A two-dimensional donor in a disc with a magnetic field and a flux line: Temple and Lehmann bounds

In effective atomic units, H = ½(−i∇ + A)² − 1/r acts in the 2D continuum region r < 3, with ψ = 0 at r = 3. The vector potential A_φ = 0.25r + 0.25/r describes a uniform field B = 0.5 and a line of 0.25 flux quanta at the centre. States go as e^(imφ). The wave function is regular at r = 0. Enclose E, the lowest level with m = −1. Levels are counted within that sector.

Bounds, including intermediate ones, are rounded outwards (lower ones down, upper ones up). Gaps and percentages come from the printed numbers.

If E < ρ ≤ E₂, the second level, then (H − E)(H − ρ) ≥ 0. That gives Temple's E ≥ ⟨H⟩ − variance/(ρ − ⟨H⟩) whenever ⟨H⟩ < ρ. Here ½(m/r + A_φ)² = (9/32)/r² − 0.1875 + 0.03125r², so the kinetic energy has angular momentum 3/4. The terms −0.1875 + 0.03125r² are at least −0.1875. Removing the wall at r = 3 lowers every level, to the Coulomb level n = 3/4 + 3/2 = 9/4, so E₂ ≥ −1²/(2·2.25²) − 0.1875 ≥ −0.2863. A share 0.36 of the kinetic energy holds −1/r above its level n = 5/4, −0.32/0.36. The other 0.64 sees the empty cavity, whose second level exceeds 2.458, so E₂ ≥ 0.64·2.458 − 0.32/0.36 − 0.1875 ≥ 0.4967. The tangent 1/r ≤ (1/4)/r² + 1 turns the empty cavity's Bessel order 3/4 into 1/4. That function's second positive zero exceeds 5.906, so E₂ ≥ 5.906²/18 − 1 − 0.1875 ≥ 0.7503. Rounding down, take ρ = 0.7.

Put r = 3x and write the radial function as r^(3/4) f(x). On 0 < x < 1,
  Hf = [−16x f″ − 40f′ − (96 + 54x − 81x³)f]/(288x).
The measure is x^(5/2) dx, and f needs f(1) = 0. The first three basis functions are
  f₁ = 1 − x,  Hf₁ = −(7/36)/x + 7/48 + (3/16)x + (9/32)x² − (9/32)x³
  f₂ = x − x²,  Hf₂ = −(5/36)/x + 1/18 + (7/48)x + (3/16)x² + (9/32)x³ − (9/32)x⁴
  f₃ = x² − x³,  Hf₃ = −7/18 + (5/12)x + (7/48)x² + (3/16)x³ + (9/32)x⁴ − (9/32)x⁵
i, j | ⟨fᵢ, fⱼ⟩ | ⟨fᵢ, Hfⱼ⟩ | ⟨Hfᵢ, Hfⱼ⟩
1, 1 | 16/693 | −127/38610 | ≈0.00660852787
1, 2 | 16/1287 | 293/1969110 | ≈0.00749739306
2, 2 | 16/2145 | 597251/261891630 | ≈0.00996388810
1, 3 | 16/2145 | 37333/37413090 | ≈0.00738991885
2, 3 | 16/3315 | 51137/20145510 | ≈0.0110043158
3, 3 | 16/4845 | 1853177/669278610 | ≈0.0134487648

Alone, f₁ has ⟨H⟩ = −889/6240 ≈ −0.1425 and variance 0.2659. Subtracting 0.2659/0.8425 ≈ 0.3156 gives E ≥ −0.459.
The 2×2 secular equation ε² − 1.38238ε − 0.425936 ≈ 0 has roots −0.25943 and 1.6419 (rounded up), so E ≤ −0.25943. Lehmann's vector, which maximizes the Temple bound, is near
  f = 3f₁ − 2f₂ = 3 − 5x + 2x²,
  Hf = −(11/36)/x + 47/144 + (13/48)x + (15/32)x² − (45/32)x³ + (9/16)x⁴,
with ⟨H⟩ ≈ −0.251764 and variance 0.042484. Subtracting 0.042484/0.95176 ≈ 0.044637 gives E ≥ −0.2965.
The 3×3 secular equation ε³ − 6.11764ε² + 5.32250ε + 1.87972 ≈ 0 has roots −0.26739, 1.4143 and 4.9709 (rounded up), so E ≤ −0.26739. Lehmann's vector is near
  f = 13f₁ − 17f₂ + 7f₃ = 13 − 30x + 24x² − 7x³,
  Hf = −(1/6)/x − 85/48 + (23/8)x + (143/96)x² − (57/8)x³ + (27/4)x⁴ − (63/32)x⁵,
with ⟨H⟩ ≈ −0.2672594 and variance 8.791e-4. Subtracting 8.791e-4/0.9673 ≈ 0.0009088 gives E ≥ −0.268169.

More polynomials close the gap, which is given relative to Δ = E₂ − E ≈ 1.66:
functions | Ritz upper | Temple with Ritz's vector | Lehmann lower | gap/Δ | seconds
1 | −0.14 | −0.46 | −0.46 | 0.19 | 0.002
2 | −0.259 | −0.319 | −0.297 | 0.023 | 0.002
3 | −0.26739 | −0.26847 | −0.26813 | 4.5e-4 | 0.003
4 | −0.2674528 | −0.2674641 | −0.2674602 | 4.5e-6 | 0.004
6 | −0.26745316 | −0.26745343 | −0.26745331 | 9.0e-8 | 0.007

The lower bound that each floor gives, with three functions (the last is min Hψ/ψ for a polynomial with one node):
floor | ρ | Lehmann
free atom | −0.2863 | no bound
shared kinetic energy | 0.4967 | −0.268359
inverse-square tangent | 0.7503 | −0.268078
local energy | 1.38 | −0.267547
At ρ = 0.7, raising the lower bound from −0.26813 to −0.26745331 closes 91% of the 3-function gap.

Local-energy bounds on the same level with ∂ψ/∂r = −σψ at r = 3:
σ | lower | upper
0 | −0.4882 | −0.4881
0.3 | −0.4360 | −0.4359
3 | −0.3169 | −0.3168
∞ (ψ = 0) | −0.2675 | −0.2674